The three lowest ¹P° levels of Li⁺, with the nucleus screened at κ = 0.04

Two electrons move in continuous space around a fixed nucleus of charge 3. In atomic units,
H = p₁²/2 + p₂²/2 − 3exp(−0.04r₁)/r₁ − 3exp(−0.04r₂)/r₂ + 1/r₁₂.
The ¹P° sector has L = 1, odd parity and symmetry in the positions of 1 and 2. Its continuum starts at E∞, the screened 1s energy of Li²⁺. Enclose its lowest levels E₁ ≤ E₂ ≤ E₃, relative to the binding energies Bₖ = E∞ − Eₖ, taking the bound on E₄ from a homotopy.

Bounds and the final ranges are rounded outwards (lower ends down, upper ends up), but Ritz values along the path to the nearest. Gaps, shortfalls and margins come from the printed numbers, unless stated otherwise.

The start. Dropping 1/r₁₂ leaves H(0), two electrons in −3exp(−0.04r)/r. Counting nodes in interval arithmetic gives −4.38118953 ≤ E∞ ≤ −4.38118952. Every other orbital lies above −1.1, and twice that exceeds E∞, so below E∞ one electron stays in 1s. Screening raises a level by between 0 and 0.12:
orbital | Coulomb | screened ≥ | Coulomb + 0.12
2p | −1.12500 | −1.00890 | −1.00500
3p | −0.50000 | −0.38944 | −0.38000
4p | −0.28125 | −0.17788 | −0.16125
5p | −0.18000 | −0.08511 | −0.06000
6p | −0.12500 | −0.03951 | −0.00500
7p | −0.09184 | −0.01633 | 0.02816
8p | −0.07031 | −0.00509 | 0.04969
Adding E∞, the lowest ¹P° levels of H(0) are at least −5.39009 (1s2p), −4.77063 (1s3p), −4.55907 (1s4p), −4.46630 (1s5p), −4.42070 (1s6p), −4.39752 (1s7p) and −4.38628 (1s8p).

The homotopy. H(t) = H(0) + t/r₁₂ increases with t, so a lower bound on a level holds for all later t. Each step picks a t at which level j is still under the known bound ρ on level j + 1, and bounds level j by Temple's inequality, Eⱼ ≥ ⟨H⟩ − σ²/(ρ − ⟨H⟩), for a function of 147 terms with variance σ². It starts from H(0)'s level 7, and rounds each bound down:
t | known | ⟨H(t)⟩ | σ² | new
0.24 | E₇ ≥ −4.38628 | −4.386773 | 1.74e-7 | E₆ ≥ −4.38713
0.505 | E₆ ≥ −4.38713 | −4.388194 | 9.12e-7 | E₅ ≥ −4.38906
0.805 | E₅ ≥ −4.38906 | −4.390582 | 2.635e-6 | E₄ ≥ −4.39232
So the index falls from 7 to 4.

The lowest Ritz values along the path, in the homotopy's space of 147 terms, with – for those above E∞:
t | E₁ | E₂ | E₃ | E₄ | E₅
0 | −5.39009 | −4.77062 | −4.55907 | −4.46630 | −4.42069
0.25 | −5.20523 | −4.69024 | −4.51503 | −4.43936 | −4.40338
0.5 | −5.03923 | −4.61759 | −4.47540 | −4.41544 | −4.38847
0.75 | −4.89123 | −4.55265 | −4.44025 | −4.39470 | –
1 | −4.76042 | −4.49537 | −4.40969 | – | –

Temple and Lehmann. Take the bound on E₄ as ρ = −4.39232. No level lies between E₃ and ρ, so (H − E₃)(H + 4.39232) ≥ 0. Any ψ with ⟨H⟩ < −4.39232 and variance σ² then gives E₃ ≥ ⟨H⟩ − σ²/(−4.39232 − ⟨H⟩). Temple's bound uses the third Rayleigh–Ritz function, and Lehmann's the function that maximizes the right-hand side, among
ψ = [w₂P(Ω) + w₁P(Ω − 2)] exp(−3r₁ − 0.5r₂) + w₂P(Ω − 2) exp(−4.5r₁ − 4.5r₂) + (1 ↔ 2),
where wⱼ = xⱼ + iyⱼ, and each P(n) is any polynomial of degree n in r₁, r₂, r₁₂ (absent for n < 0). The table gives the Ritz upper bound, that function's variance, the two lower bounds, and the gap from Lehmann to Ritz.
Ω | terms | Ritz | σ² | Temple | Lehmann | gap/B₃ | seconds
1 | 4 | 0.016 | 7.15 | – | – | – | 0.05
2 | 12 | −4.408 | 0.00828 | −4.94 | −4.491 | 2.9 | 0.2
3 | 28 | −4.409 | 0.00297 | −4.59 | −4.452 | 1.5 | 0.3
4 | 55 | −4.4096 | 0.00128 | −4.484 | −4.431 | 0.75 | 0.7
5 | 96 | −4.40967 | 3.18e-4 | −4.428 | −4.4164 | 0.24 | 2
6 | 154 | −4.40968 | 7.22e-5 | −4.4139 | −4.4111 | 0.050 | 4
Up to Ω = 1 the Ritz value exceeds −4.39232, so no lower bound is given. Interval arithmetic certifies −4.4111 ≤ E₃ ≤ −4.40968, and the upper bound gives the scale B₃ ≈ 0.02849.

A certificate of 10 terms:
ψ = (1 + 0.043r₁₂ − 0.21r₂² − 0.016r₂r₁₂ + 0.029r₂³ + 0.00043r₁₂³) w₂ exp(−3r₁ − 0.5r₂) + (−0.04r₂ + 0.042r₁₂) w₁ exp(−3r₁ − 0.5r₂) + (1.7r₁ + 2.1r₁₂) w₂ exp(−4.5r₁ − 4.5r₂) + (1 ↔ 2)
has ⟨H⟩ ≈ −4.4149 and σ² ≈ 8.64e-4. Subtracting 8.64e-4/0.02258 gives E₃ ≥ −4.454, which is 1.6 B₃ short of the upper bound. Refitting without each term in turn, with unrounded coefficients, multiplies the shortfall by 1.3, 1.0, 1.7, 1.0, 2.1, 1.0, 1.0, 1.0, 1.0, 1.1.

Uncertified moments of three trial functions for E₃, where a cusp is the mean logarithmic slope of ψ at contact:
function | Ritz, Ω = 2 | Lehmann, Ω = 2 | Ritz, Ω = 6
⟨r₁⟩ = ⟨r₂⟩ | 5.924 | 5.767 | 6.556
⟨r₁₂⟩ | 11.36 | 11.05 | 12.62
⟨1/r₁₂⟩ | 0.1330 | 0.09786 | 0.1129
cusp in r₁ (Kato's value: −3) | −2.999 | −3.000 | −3.000

Level 2. The lower bound on E₃ now serves as ρ = −4.4111, with
ψ = [w₂P(Ω) + w₁P(Ω − 2)] exp(−3r₁ − 1.1r₂) + w₂P(Ω − 2) exp(−4.5r₁ − 4.5r₂) + (1 ↔ 2).
Ω | terms | Ritz | σ² | Temple | Lehmann | gap/B₂ | seconds
1 | 4 | −4.25 | 0.404 | – | – | – | 0.04
2 | 12 | −4.458 | 0.0814 | −6.2 | −4.77 | 2.7 | 0.2
3 | 28 | −4.4879 | 0.0270 | −4.84 | −4.525 | 0.32 | 0.3
4 | 55 | −4.4940 | 0.00666 | −4.575 | −4.4980 | 0.035 | 0.7
5 | 96 | −4.49517 | 0.00145 | −4.513 | −4.49566 | 0.0043 | 2
6 | 154 | −4.495340 | 2.36e-4 | −4.4982 | −4.495394 | 4.7e-4 | 4
Up to Ω = 1 the Ritz value exceeds −4.4111, so no lower bound is given. So −4.495394 ≤ E₂ ≤ −4.495340, and the upper bound gives the scale B₂ ≈ 0.1142.

A certificate of 9 terms:
ψ = (1 − 0.4r₂ + 0.26r₁₂ + 0.3r₂² − 0.054r₁r₂ + 0.055r₁r₁₂ − 0.078r₁₂² − 0.11r₂³ + 0.0095r₂r₁₂²) w₂ exp(−3r₁ − 1.1r₂) + (1 ↔ 2)
has ⟨H⟩ ≈ −4.4843 and σ² ≈ 0.00560. Subtracting 0.00560/0.0732 gives E₂ ≥ −4.561, which is 0.57 B₂ short of the upper bound. Refitted without each term in turn, the shortfall grows by factors of 2.9, 1.5, 2.1, 1.9, 1.2, 1.2, 1.7, 4.1, 1.3.

Where the slack in E₂ is. By quadrature, each range of the larger distance holds these shares of the Ritz function's probability and variance:
max(r₁, r₂) | probability at Ω = 5 | σ² at Ω = 2 | σ² at Ω = 5
below 0.2 | < 0.1% | 11.5% | 40.1%
0.2 to 1 | 1.4% | 62.0% | 31.7%
1 to 7 | 58.2% | 24.0% | 20.0%
7 to 20 | 40.4% | 2.5% | 8.2%
above 20 | < 0.1% | < 0.1% | < 0.1%

Level 1. The lower bound on E₂, rounded down, now serves as ρ = −4.496, with
ψ = [w₂P(Ω) + w₁P(Ω − 2)] exp(−3r₁ − 1.7r₂) + w₂P(Ω − 2) exp(−4.5r₁ − 4.5r₂) + (1 ↔ 2).
Ω | terms | Ritz | σ² | Temple | Lehmann | gap/B₁ | seconds
0 | 1 | −4.48 | 0.756 | – | – | – | 0.02
1 | 4 | −4.717 | 0.119 | −5.26 | −5.05 | 0.88 | 0.04
2 | 12 | −4.754 | 0.0320 | −4.88 | −4.773 | 0.050 | 0.2
3 | 28 | −4.7598 | 0.00597 | −4.783 | −4.7620 | 0.0058 | 0.3
4 | 55 | −4.76037 | 7.15e-4 | −4.7631 | −4.76060 | 6.1e-4 | 0.7
5 | 96 | −4.760421 | 7.18e-5 | −4.76070 | −4.760444 | 6.1e-5 | 2
6 | 154 | −4.7604253 | 5.82e-6 | −4.760448 | −4.7604273 | 5.3e-6 | 4
Up to Ω = 0 the Ritz value exceeds −4.496, so no lower bound is given. At Ω = 2, by the unrounded values, Lehmann gives up about 0.0051 in ⟨H⟩ to cut σ² from 0.0320 to 0.00588. So −4.7604273 ≤ E₁ ≤ −4.7604253, and the upper bound gives the scale B₁ ≈ 0.3792.

A certificate of 8 terms:
ψ = (1 + 0.74r₂ + 0.46r₁₂ − 0.25r₁r₂ + 0.25r₁r₁₂ − 0.15r₁₂² + 0.23r₂³ + 0.02r₁₂³) w₂ exp(−3r₁ − 1.7r₂) + (1 ↔ 2)
has ⟨H⟩ ≈ −4.75871 and σ² ≈ 0.00302. Subtracting 0.00302/0.26271 gives E₁ ≥ −4.7703, which is 0.026 B₁ short of the upper bound. Refitted without each term in turn, the shortfall grows by factors of 18, 6.2, 4.7, 2.7, 2.7, 1.9, 19, 1.3.

What mattered for E₁. With the space at Ω = 5 restricted in one way at a time, the unrounded bounds lie this far from the unrounded Ritz value at Ω = 6, in units of B₁:
restriction | terms | Ritz above | Lehmann below
full space | 96 | 9.1e-6 | 4.9e-5
without exp(−4.5r₁ − 4.5r₂) | 76 | 3.2e-5 | 3.5e-4
no r₁₂ in P | 41 | 0.0081 | 0.13
even powers of r₁₂ in P | 60 | 9.4e-4 | 0.090
P linear in r₁₂ | 68 | 1.6e-4 | 0.018
P quadratic in r₁₂ | 84 | 1.4e-5 | 0.0011
only the factor w₂ | 76 | 1.4e-5 | 6.1e-5

What the starting level buys:
start at t = 0 | steps in t | E₄ ≥ | margin over E₃'s upper bound, in B₃
E₄ ≥ −4.4663 | none | −4.4663 | too low
E₅ ≥ −4.4207 | 0.425 | −4.4234 | too low
E₆ ≥ −4.39752 | 0.33, 0.675 | −4.4023 | 0.26
E₇ ≥ −4.38628 | 0.24, 0.505, 0.805 | −4.39232 | 0.61

What follows. One unit of energy is about 27.211 eV, and the approximate values come from the lower ends. The last 2 columns show how far each lower bound falls short of the best upper one, divided by that level's scale.
k | Bₖ | ≈ Bₖ in eV | H(0) | Lehmann
1 | 0.3792357 to 0.3792378 | 10.3 | 1.7 | 5.3e-6
2 | 0.114150 to 0.114205 | 3.11 | 2.4 | 4.7e-4
3 | 0.02849 to 0.02992 | 0.775 | 5.2 | 0.050
Any fourth ¹P° level is bound by at most 0.012.